Rydberg blockade on a tetrahedron with a dangling site on each vertex, at detuning Δ = 1

Among 8 atoms, the blockaded pairs are 1–2, 1–3, 1–4, 1–5, 2–3, 2–4, 2–6, 3–4, 3–7, 4–8. No such pair may be doubly excited. In units of half the Rabi frequency, H = −Σ σˣᵢ − Δk on the allowed configurations, where k counts excited atoms and Δ = 1. Bound the lowest energy E₀.

Bounds, including those on Hψ/ψ, ⟨k⟩ and the cliques' levels, are rounded outwards (lower ones down, upper ones up). Widths come from the printed bounds.

Keeping the blockade only inside the cliques {1,5}, {2,6}, {3,7}, {4,8} enlarges the space, which can only lower the energy. Each clique is then a superatom whose drive grows as √size, with lowest level −(1 + √(1 + 4×2))/2 = −2, so E₀ ≥ −4×2 = −8.

Off-diagonal elements are ≤ 0, so E₀ ≥ min Hψ/ψ for any ψ > 0 (Barta). The N(k) configurations with k excitations leave at most F(k) atoms free to be excited. Take ψ = 1ᵏ. Then Hψ/ψ (last column) is lowest for an excited set that leaves the most free:
k | N | such a set | its free atoms | F | −k − k − F ≥
0 | 1 | {} | {1…8} | 8 | −8
1 | 8 | {5} | {2,3,4,6,7,8} | 6 | −8
2 | 18 | {5,6} | {3,4,7,8} | 4 | −8
3 | 16 | {5,6,7} | {4,8} | 2 | −8
4 | 5 | {1,6,7,8} | {} | 0 | −8
So this ψ gives E₀ ≥ −8.00. From above, ψ = 1.2ᵏ weights the rows by N×1.44ᵏ ≈ 1, 11.5, 37.3, 47.8, 21.5. The unrounded weights give ⟨k⟩ ≥ 2.648, so E₀ ≤ −(1 + 2/1.2)⟨k⟩ ≤ −7.06.

Now let ψ be any function of k. Barta gives E₀ ≥ −8 if every ratio r(k) = ψ(k+1)/ψ(k) has F(k)r(k) ≤ 8 − k − k/r(k−1). Rounding each down:
  r(0) = 8/8 → 1
  r(1) = (8 − 1 − 1/1)/6 → 1
  r(2) = (8 − 2 − 2/1)/4 → 1
  r(3) = (8 − 3 − 3/1)/2 → 1
and finally 8 − 4 − 4/1 ≈ 0 ≥ 0. This is a tridiagonal eigenproblem with squared off-diagonals (k+1)F(k) = 8, 12, 12, 8. Rayleigh's upper bound replaces F(k) by its mean (k+1)N(k+1)/N(k), giving 8, 2²×18/8 ≈ 9.00, 3²×16/18 ≈ 8.00, 4²×5/16 ≈ 5.00.

Or each excited atom brings its own factor:
atoms | neighbours | factor | true occupation ≈
5, 6, 7, 8 | 5: {1} | 1.24 | 0.57
1, 2, 3, 4 | 1: {2,3,4,5} | 0.72 | 0.10
Of the 48 configurations, none is worse than the first of these three:
  none excited, all free: −4×0.72 − 4×1.24 ≥ −7.840
  {4,5,6,7} excited, none free: −4 − 1/0.72 − 3/1.24 ≥ −7.809
  {5} excited, {2,3,4,6,7,8} free: −1 − 1/1.24 − 3×0.72 − 3×1.24 ≥ −7.687
So E₀ ≥ −7.840, against −8.00 with one factor.

Barta's and Rayleigh's bounds, each optimized separately, with parameters counted after symmetry and widths relative to the 3.356 that driving provably gains below −4:
  ψ(k), from the two tridiagonal eigenvalues (4 parameters): [−8.0000, −7.0784], 27%
  a factor per excited atom (2 parameters): [−7.8187, −7.3372], 14%
  × a function of k (5 parameters): [−7.4880, −7.3385], 4.5%
  × a factor per free atom (6 parameters): [−7.3846, −7.3557], 0.86%
  eigenvector (all 48 configurations): [−7.3561, −7.3560]

Elsewhere ψ(k) gives [−1.80, −1.69] at Δ = −4, [−5.66, −4.87] at Δ = 0, [−10.93, −10.07] at Δ = 2 and [−80.40, −80.24] at Δ = 20. For large Δ the ends approach −4Δ − 8/Δ and −4Δ − 5.00/Δ.